The saturation field of the ionic Hubbard model on the chain of corner-sharing tetrahedra

Spin-½ electrons move on an infinite one-dimensional lattice with sites A, B and C in each cell. Each cell's bonds, with the far end's cell offset in brackets, are of three types:
  α: A–B, A–C, B–A(1), C–A(1)
  β: B–C
  γ: A–A(1)
Coordination numbers are 6 for A, and 3 for B and C.

  H = −Σ_bonds t T_ij + Σ_sites [U d_i + ε n_i],

with T_ij = Σ_σ (c†_iσ c_jσ + h.c.), n_i = n_i↑ + n_i↓ and d_i = n_i↑ n_i↓. Here t = 1 and U = 2; ε = 3 on A; ε = −3 on B and C. There is n = 1 electron per site. A field adds −ω times the total Sᶻ. What is the least ω = ω_c at which the state with all spins up is a ground state?

Bounds are rounded outwards (lower ones down, upper ones up), and Lanczos's values of Δ up; a tiny safety margin can shift even round values. Percentages come from the printed bounds.

A lower bound on ω_c. The polarized state cannot hop, and is an eigenstate of H with energy −1 per site. If one flipped spin changes H by Δ, a dilute gas of them wins for ω < −Δ. Apply S⁻_A, summed over the cells R with phase exp(ikR) at k = π. Lanczos's recursion from this state has the diagonal elements 0, 2, 2, 2, 2 and squared couplings 16, 58.5, 597/26, 28108/2587. Two vectors give Δ = 1 − √(1 + 16) ≤ −3.1231, and further ones −6.8960, −7.8376 and −7.9549.
A larger basis has every configuration, up to translation, that H reaches in a few steps from a flip within one site. With 159 of them, the lowest Δ is about −6.984 at k = 0, −7.075 at π/6, −7.338 at π/3, −7.688 at π/2, −8.006 at 2π/3, −8.220 at 5π/6 and −8.295 at π. At k = π the proved bounds are:
steps | configurations | ω_c is at least
1 | 15 | 7.1696
2 | 33 | 7.9347
3 | 51 | 8.1404
4 | 69 | 8.2187
6 | 105 | 8.2739
9 | 159 | 8.2954
12 | 213 | 8.3010
The flip can also fall apart. A hole at k = π changes H by at most −5.0000, and a distant down electron at k = 0 by at most −3.2749, so ω_c ≥ 8.2749, which is no better.

An upper bound. Spread the terms of one cell of H − ωSᶻ − μ Σ n_i over equivalent places in a cluster operator h, or in several (I, II, …). The whole is then a positive sum of symmetric copies of these, so if all spins up is lowest in each, it is an exact ground state. The table has the least ω for which this was proved, with each type of term's total shared equally and with the shares optimized. In equal sharing, each of several clusters counts once for every symmetric copy that it has per cell. The equivalent sites are B ~ C. Sites are named by position, so B1 is site B of cell 1.
row | sites | bonds | equal weights | optimized | excess over 8.301 | seconds
(a) | B0 C0; A0 B0; A0 A1 | 1β; 1α; 1γ | 13.001 | 9.572 | 15% | 0.2
(b) | A0 B0 C0; A0 B0 A1 | 2α 1β; 2α 1γ | 9.553 | 8.481 | 2.2% | 0.8
(c) | A0 B0 C0 A1 | 4α 1β 1γ | 8.481 | 8.481 | 2.2% | <0.1
(d) | A0 B0 C0 A1 B1 | 5α 1β 1γ | 9.023 | 8.481 | 2.2% | 0.2
(e) | A0 B0 C0 A1 B1 C1 | 6α 2β 1γ | 8.852 | 8.481 | 2.2% | 1
(f) | A0 B0 C0 A1 B1 C1 A2 | 8α 2β 2γ | 8.761 | 8.416 | 1.4% | 2

Row (a), with sites numbered from 1 as listed, has bonds β 12 in I, α 12 in II and γ 12 in III. At ω = 9.58 and μ = 1.214, take
  h on I = −T_12 − 4.006(Sᶻ_1 + Sᶻ_2)/2.
  h on II = −4 T_12 − 0.559 d_1 + 4 d_2 + 2.326 n_1 − 8.428 n_2 − 6.657 Sᶻ_1 − 15.154 Sᶻ_2.
  h on III = −T_12 + 2.559(d_1 + d_2)/2 − 0.54(n_1 + n_2)/2 − 2.923(Sᶻ_1 + Sᶻ_2)/2.
All spins up has −2.003, −17.0075 and −2.0015. With Sᶻ lower by ½, 1, 3/2, … the lowest levels exceed that by about 0.002, 0.003, 2.00, 4.01 on I; 0.003, 0.008, 8.45, 21.81 on II; 0.0008, 0.001, 1.46, 2.92 on III. So ω_c ≤ 9.58. The table's 9.572 has a separate certificate, not shown, with less rounded coefficients.

Row (b) has bonds α 12 13, β 23 in I and α 12 23, γ 13 in II. At ω = 8.49 and μ = 0.76, take
  h on I = −T_23 − 0.809(d_2 + d_3)/2 + 0.403(n_2 + n_3)/2 − 0.003 Sᶻ_1 − 4.822(Sᶻ_2 + Sᶻ_3)/2.
  h on II = −4(T_12 + T_23)/2 − T_13 + 2(d_1 + d_3)/2 + 4.809 d_2 + 2.24(n_1 + n_3)/2 − 7.923 n_2 − 8.487(Sᶻ_1 + Sᶻ_3)/2 − 12.158 Sᶻ_2.
All spins up has −2.0095 and −16.0055. The levels exceed that by about 0.002, 0.003, 0.006, 0.20, 2.42, 4.83 on I; 0.002, 0.004, 0.99, 5.27, 10.57, 20.65 on II. So ω_c ≤ 8.49. The table's 8.481 has a separate certificate.

Row (f) is best, and equal weights reach only 8.481. Result: 8.301 ≤ ω_c ≤ 8.416. So no larger complex can lie more than 0.115 per flip below the best of the trial states. The upper bound comes from row (f), by a separate certificate that is not shown.